Hydrogen near a hard wall

Let r₁ and r₂ be the distances from z = −5 and z = 5 on the axis. An electron is kept to z > 0, with ψ = 0 on the boundary and H = −½∇² − 1/r₂, in atomic units. Enclose E, the lowest level with L_z = 1, in the 3D continuum.

Bounds are rounded outwards (lower ones down, upper ones up), as are the least and greatest ratios before they are added. Gaps come from the printed numbers.

Removing the wall gives E ≥ −1/8. Moving it up to the nucleus instead gives E ≤ −1/18.

With ξ, η = (r₁ ± r₂)/10 and ψ = (x + iy) f(ξ)g(η), 2r₁r₂(H − ε)ψ/ψ = α(ξ) + β(η), where
  αf = (1 − ξ²)f″ − 4ξf′ − (50εξ² + 10ξ)f,
  βg = (η² − 1)g″ + 4ηg′ + (50εη² − 10η)g.
For positive f and g that vanish at the wall, min α + min β ≥ 0 proves E ≥ ε, and max α + max β ≤ 0 proves E ≤ ε, since (H − ε)ψ/ψ then has one sign (Barta). Write ε = −p²/50. Put t = (ξ − 1)/(ξ + 1) in f and η = 1 − t in g, with derivatives in t from now on. The form f = e^(−pξ)(ξ + 1)^σ u(t), with σ = 5/p − 2, keeps α bounded. When a quotient's numerator and denominator are expanded in t^j(1 − t)^(n − j), it is a weighted mean of the ratios of their coefficients.

At p = 2.45:
  9604αu = −(9604t − 19208t² + 9604t³)u″ − (19208 − 112543.2t − 784t²)u′ + (54943.21 − 408t)u,
  u = 1,
  α = (54943.21 − 408t)/9604,
  with ratios 54943.21/9604 ≈ 5.721, 54535.21/9604 ≈ 5.678.
  βg = −(2t − t²)g″ − (4 − 4t)g′ − (16.0025 − 22.005t + 6.0025t²)g, and a finite β needs g″(1) = 0,
  g = (1 − t)(41 − 66t + 67t² − 44t³ + 24t⁴ − 10t⁵ + 3t⁶) = 41 − 107t + 133t² − 111t³ + 68t⁴ − 34t⁵ + 13t⁶ − 3t⁷,
  β = (−228.1025 + 362.37t − 372.6t² + 254.61t³ − 130.4475t⁴ + 124.255t⁵ − 202.1175t⁶ + 126.04t⁷ − 18.0075t⁸)/(41 − 66t + 67t² − 44t³ + 24t⁴ − 10t⁵ + 3t⁶),
  with ratios −228.1025/41 ≈ −5.563, −1462.45/262 ≈ −5.582, −4222.88/753 ≈ −5.608, −7144.96/1268 ≈ −5.635, −7730.6225/1369 ≈ −5.647, −5394.225/972 ≈ −5.550, −2432.0375/444 ≈ −5.478, −678/120 ≈ −5.650, −84/15 ≈ −5.600.
Since 5.67 − 5.65 > 0, E ≥ −0.12005.

At p = 2.42:
  14641αu = −(14641t − 29282t² + 14641t³)u″ − (29282 − 169070.88t − 1936t²)u′ + (79122.4324 − 1032t)u,
  u = 1,
  α = (79122.4324 − 1032t)/14641,
  with ratios 79122.4324/14641 ≈ 5.404, 78090.4324/14641 ≈ 5.334.
  βg = −(2t − t²)g″ − (4 − 4t)g′ − (15.8564 − 21.7128t + 5.8564t²)g,
  g = (1 − t)(19 − 30t + 29t² − 17t³ + 8t⁴ − 3t⁵ + t⁶) = 19 − 49t + 59t² − 46t³ + 25t⁴ − 11t⁵ + 4t⁶ − t⁷,
  β = (−105.2716 + 180.2352t − 236.4912t² + 232.922t³ − 147.8044t⁴ + 62.8304t⁵ − 57.846t⁶ + 39.282t⁷ − 5.8564t⁸)/(19 − 30t + 29t² − 17t³ + 8t⁴ − 3t⁵ + t⁶),
  with ratios −105.2716/19 ≈ −5.541, −661.9376/122 ≈ −5.426, −1922.4496/351 ≈ −5.477, −3296.2956/591 ≈ −5.577, −3591.3424/638 ≈ −5.629, −2515.9688/453 ≈ −5.554, −1136.9948/207 ≈ −5.493, −314/56 ≈ −5.607, −38/7 ≈ −5.429.
Since 5.41 − 5.42 < 0, E ≤ −0.11712.

Polynomials fitted to flatten α and β do better, and are checked exactly. Numerical solutions guide the fits and each ε. The ranges are taken at ε ≈ E, and gaps are relative to the free level's binding 1/8.
degree | range of α | range of β | lower | upper | relative gap | seconds
2 | 1.6e-6 | 16 | −0.28 | −0.03 | 2.0 | 0.1
3 | 5.1e-8 | 2.0 | −0.151 | −0.112 | 0.31 | 0.1
4 | 2.4e-9 | 1.7 | −0.133 | −0.109 | 0.19 | 0.1
6 | 1.3e-11 | 0.063 | −0.11897 | −0.11819 | 0.0062 | 0.1
8 | 1.2e-13 | 0.0027 | −0.118609 | −0.118574 | 2.8e-4 | 0.2
11 | 1.2e-14 | 2.4e-5 | −0.11859187 | −0.11859156 | 2.5e-6 | 0.2
15 | 1.1e-14 | 3.9e-8 | −0.11859171280 | −0.11859171231 | 3.9e-9 | 0.2
α and β approach the separation constants 5.554 and −5.554 (uncertified).

Varying the nucleus's z:
nucleus's z | lower | upper
3.5 | −0.10761 | −0.10760
4.5 | −0.11598 | −0.11597
5 | −0.11860 | −0.11859
7 | −0.12348 | −0.12347